Diffusion coefficient of a generalized exclusion process with up to 2 particles a site

Each site of an infinite chain holds 0 to 2 particles. Strings of adjacent sites change at these rates:
10 ⇌ 01: 1 both ways
11 ⇌ 02: 2 both ways
20 ⇌ 11: 2 both ways
21 ⇌ 12: 2 both ways
In equilibrium the sites are independent, and 0, 1, 2 have probabilities 4/7, 2/7, 1/7. Particles are conserved, so there is no gap: if nothing else is conserved, hydrodynamics predicts that a wave of small wave number k relaxes at the rate Dk². Bound the Green–Kubo coefficient D.

Bounds are rounded outwards (lower ones down, upper ones up). Percentages come from the printed bounds, and the one after “at least” is rounded down.

The density is 4/7, and the particle number's variance per site is χ = 26/49. By the Varadhan–Spohn formula, Dχ is the infimum of ΣPc(d + δG)². The sum is over the forward moves, of probability P, rate c and particle displacement d, and δG is the change in any weighted count G of local patterns. G = 0 gives Dχ ≤ (8/49) + (4/49)(2) + (4/49)(2) + (2/49)(2) = 4/7, so D ≤ 14/13.

Upper bounds. Let N count a pattern, with * for any site. Scaling one count optimally removes b²/A, where b = ΣPc·d·δG and A = ΣPc·δG². For G = N(12) − N(21), the flux Pc splits by (d, δG) as (1, −1): 288/2401, (1, 0): 108/343, (1, 1): 256/2401, (1, 2): 72/2401. The distinct gains from a pattern of up to 3 sites that contains no 0, alone or less its mirror image:
G | b | A | D ≤
N(12) | 8/343 | 376/2401 | 1.071
N(112) | 16/2401 | 0.09370 | 1.077
N(122) | 8/2401 | 0.02890 | 1.077
N(12) − N(21) | 16/343 | 832/2401 | 1.066
N(112) − N(211) | 32/2401 | 0.1597 | 1.075
N(122) − N(221) | 16/2401 | 0.04706 | 1.076

Lower bounds. Take other reversible rates a, of either sign, on the same moves, such that forward minus backward rates in a window equal h(window less its last site) − h(window less its first). Then ΣPa·δG = 0 for every G, and Cauchy–Schwarz gives Dχ ≥ (ΣPad)²/Σ(Pa²/c).
With each rule padded to 2 sites, take a = 2 for 10→01, 5 for 11→02, 5 for 20→11, 3 for 21→12. Then h = 2[1] + 5[2], where brackets test a pattern. So Dχ ≥ (62/49)²/(141/49), and D ≥ 1.048.
With each rule padded to 4 sites, take a = 6 for 0100→0010, 6 for 0101→0011, 5 for 0102→0012, 6 for 1100→1010, 6 for 1101→1011, 5 for 1102→1012, 5 for 2100→2010, 5 for 2101→2011, 4 for 2102→2012, 12 for 0110→0020, 14 for 0111→0021, 14 for 0112→0022, 11 for 1110→1020, 13 for 1111→1021, 13 for 1112→1022, 11 for 2110→2020, 13 for 2111→2021, 13 for 2112→2022, 12 for 0200→0110, 11 for 0201→0111, 11 for 0202→0112, 14 for 1200→1110, 13 for 1201→1111, 13 for 1202→1112, 14 for 2200→2110, 13 for 2201→2111, 13 for 2202→2112, 9 for 0210→0120, 11 for 0211→0121, 9 for 0212→0122, 11 for 1210→1120, 13 for 1211→1121, 11 for 1212→1122, 9 for 2210→2120, 11 for 2211→2121, 9 for 2212→2122. Then h = 6[*1*] − [*12] + 12[*2*] + 2[*21] + 2[*22] + [1*2] − 3[111] − 3[112] + 2[12*] − 3[122] + [2*1] + [2*2] − [21*] − 3[211] + 2[22*] − 3[221] − 3[222]. So Dχ ≥ (1158/343)²/(48533/2401), and D ≥ 1.062.

Optimizing over all patterns, or all such rates, within a window:
sites | independent choices of a | D ≥ | D ≤ | seconds
2 | 2 | 1.048 | 1.06509 | <0.01
3 | 2 | 1.048 | 1.06470 | 0.01
4 | 8 | 1.0636 | 1.06465 | 0.07
5 | 16 | 1.06377 | 1.06464 | 1
6 | 54 | 1.06452 | – | 0.6

So 1.06452 ≤ D ≤ 1.06464, a width of 0.011% of the upper bound. The uncorrelated estimate G = 0 is too high by at least 1.1%. With the same rates at other densities (a on 5 sites, G on 4):
density | bound from G = 0 | D ≥ | D ≤
20/343 | 1.003 | 1.001 | 1.002
8/43 | 1.017 | 1.012 | 1.013
24/19 | 1.244 | 1.226 | 1.229
180/103 | 1.516 | 1.508 | 1.510